Three lower bounds compared for a well between two plateaus

(a) A particle on the line has H = −d²/dx² + V with V = 8 tanh⁴x − (1/4) tanh x (ħ²/2m = 1). E₀ is its lowest energy. Bound E₀ by a solvable potential, by a factorization and by Temple's inequality.
(b) As in (a), with V = 8 tanh⁴x − 4 tanh x.

Bounds are rounded outwards (lower ones down, upper ones up), and energy variances are rounded up. Gaps, percentages and ratios of misses come from the rounded numbers as printed.

(a) Put t = tanh x ∈ (−1, 1), so that t′ = 1 − t² and V = 8t⁴ − t/4, which tends to 33/4 on the left and 31/4 on the right.

The Rosen–Morse potential V₀ = 28t²/9 − 2t/9 has levels eₙ = 28/9 − (4/3 − n)² − (1/81)/(4/3 − n)² while 4/3 − n > 1/3, and a continuum from 26/9. Since
  V − V₀ + 1/3 = 8t⁴ − 28t²/9 − t/36 + 1/3 = 8(t² − 1/5)² + (4/45)(t − 5/32)² + 643/57600 ≥ 0
min–max gives E₀ ≥ 191/144 − 1/3 = 143/144.

For real W(x), integrating ‖ψ′ + Wψ‖² by parts gives H = A†A + U, with A = d/dx + W and U = V + W′ − W². As A†A ≥ 0, E₀ ≥ inf U, and a number lies under U if the difference can be written with no negative term. With W = bt³ + at, U = −b²t⁶ + (−2ab − 3b + 8)t⁴ + (−a² − a + 3b)t² − t/4 + a, and inf U is largest near a = 1.42 and b = 1.12. For W = 9t³/8 + 11t/8,
  W′ = −27t⁴/8 + 2t² + 11/8 and W² = 81t⁶/64 + 99t⁴/32 + 121t²/64
  U = −81t⁶/64 + 49t⁴/32 + 7t²/64 − t/4 + 11/8
  U − 95/72 = −81t⁶/64 + 49t⁴/32 + 7t²/64 − t/4 + 1/18 = (t − 1/3)²[(1 − t)[(t + 1)[(81/64)(t + 1/3)² + 1/64] + 1/96] + 23/72] + (1/18)(t − 1/6)² ≥ 0
so E₀ ≥ 95/72 > 1.319.

Let E₁ be the bottom of the rest of the spectrum. The Rosen–Morse potential V₀ = 70t²/9 has levels eₙ = 70/9 − (7/3 − n)² while 7/3 − n > 0, and a continuum from 70/9. Since
  V − V₀ + 17/8 = 8t⁴ − 70t²/9 − t/4 + 17/8 = 8(t² − 1/2)² + (1/8)(t − 1)² + 7t²/72 ≥ 0
min–max gives E₁ ≥ 6 − 17/8 = 31/8. If E₁ ≥ ρ, then (H − E₀)(H − ρ) ≥ 0, so a state of mean energy η < ρ and variance σ² gives Temple's bounds η − σ²/(ρ − η) ≤ E₀ ≤ η.

For ψ = φ = sech²x, (H − 2)ψ = (8t⁴ − 6t² − t/4)φ. Averaging over the normalized φ², (n + 4)⟨tⁿ⁺¹⟩ = n⟨tⁿ⁻¹⟩, so ⟨t⟩ = 0, ⟨t²⟩ = 1/5, ⟨t³⟩ = 0, ⟨t⁴⟩ = 3/35, ⟨t⁵⟩ = 0, ⟨t⁶⟩ = 1/21 and ⟨t⁸⟩ = 1/33. Then
  (ψ, (H − 2)ψ) = ⟨8t⁴ − 6t² − t/4⟩ = 24/35 − 6/5 = −18/35
  ‖(H − 2)ψ‖² = ⟨64t⁸ − 96t⁶ − 4t⁵ + 36t⁴ + 3t³ + t²/16⟩ = 64/33 − 32/7 + 108/35 + 1/80 = 1723/3696
so η = 2 − 18/35 = 52/35 and σ² = 1723/3696 − (18/35)² < 0.202. Thus E₀ ≥ 52/35 − 0.202/(31/8 − 52/35) > 1.401.

So 1.401 ≤ E₀ ≤ 1.486, a gap of 5.6% of the zero-point energy (1.51). Numerically (uncertified) E₀ ≈ 1.4684. On the same scale the lower bounds 0.993, 1.319 and 1.401 miss it by 31%, 9.9% and 4.5%, and the upper by 1.2%. Here Temple's inequality comes 0.1494/0.0674 ≈ 2.2 times closer than the factorization.

(b) Put t = tanh x ∈ (−1, 1), so that t′ = 1 − t² and V = 8t⁴ − 4t, which tends to 12 on the left and 4 on the right.

The Rosen–Morse potential V₀ = 6t² − 4t has levels eₙ = 6 − (2 − n)² − 4/(2 − n)² while 2 − n > √2, and a continuum from 2. Since
  V − V₀ + 9/8 = 8t⁴ − 6t² + 9/8 = 8(t² − 3/8)² ≥ 0
min–max gives E₀ ≥ 1 − 9/8 = −1/8.

With W = kt² + bt + a, U = (8 − k²)t⁴ − (2bk + 2k)t³ − (2ak + b² + b)t² + (−2ab + 2k − 4)t + b − a², and inf U is largest near a = −0.883, b = 1.21 and k = 1.35. For W = 8t²/5 + t − 4/5,
  W′ = −16t³/5 − t² + 16t/5 + 1 and W² = 64t⁴/25 + 16t³/5 − 39t²/25 − 8t/5 + 16/25
  U = 136t⁴/25 − 32t³/5 + 14t²/25 + 4t/5 + 9/25
  U − 11/40 = (136/25)(t² − 10t/17 − 1/8)² + 16t²/425 ≥ 0
so E₀ ≥ 11/40 = 0.275.

The Rosen–Morse potential V₀ = 88t²/9 − 32t/9 has levels eₙ = 88/9 − (8/3 − n)² − (256/81)/(8/3 − n)² while 8/3 − n > 4/3, and a continuum from 56/9. Since
  V − V₀ + 27/8 = 8t⁴ − 88t²/9 − 4t/9 + 27/8 = 8(t² − 5/8)² + (2/9)(t − 1)² + 1/36 ≥ 0
min–max gives E₁ ≥ 1319/225 − 27/8 = 4477/1800 > 12/5.

For ψ = φ = e^x·(sech x)^(5/2), (H − 3/2)ψ = (8t⁴ − 35t²/4 + t)φ. Averaging over the normalized φ², (n + 5)⟨tⁿ⁺¹⟩ = n⟨tⁿ⁻¹⟩ + 2⟨tⁿ⟩, so ⟨t⟩ = 2/5, ⟨t²⟩ = 3/10, ⟨t³⟩ = 1/5, ⟨t⁴⟩ = 13/80, ⟨t⁵⟩ = 1/8, ⟨t⁶⟩ = 17/160 and ⟨t⁸⟩ = 49/640. Then
  (ψ, (H − 3/2)ψ) = ⟨8t⁴ − 35t²/4 + t⟩ = 13/10 − 21/8 + 2/5 = −37/40
  ‖(H − 3/2)ψ‖² = ⟨64t⁸ − 140t⁶ + 16t⁵ + 1225t⁴/16 − 35t³/2 + t²⟩ = 49/10 − 119/8 + 2 + 3185/256 − 7/2 + 3/10 = 1621/1280
so η = 3/2 − 37/40 = 23/40 and σ² = 1621/1280 − (37/40)² = 2629/6400. Thus E₀ ≥ 23/40 − (2629/6400)/(12/5 − 23/40) = 4087/11680 > 0.349.

So 0.349 ≤ E₀ ≤ 0.575, a gap of 11% of the zero-point energy (2.04). Numerically (uncertified) E₀ ≈ 0.5356. On the same scale the lower bounds −0.125, 0.275 and 0.349 miss it by 32%, 13% and 9.1%, and the upper by 1.9%. Here Temple's inequality comes 0.2606/0.1866 ≈ 1.4 times closer than the factorization.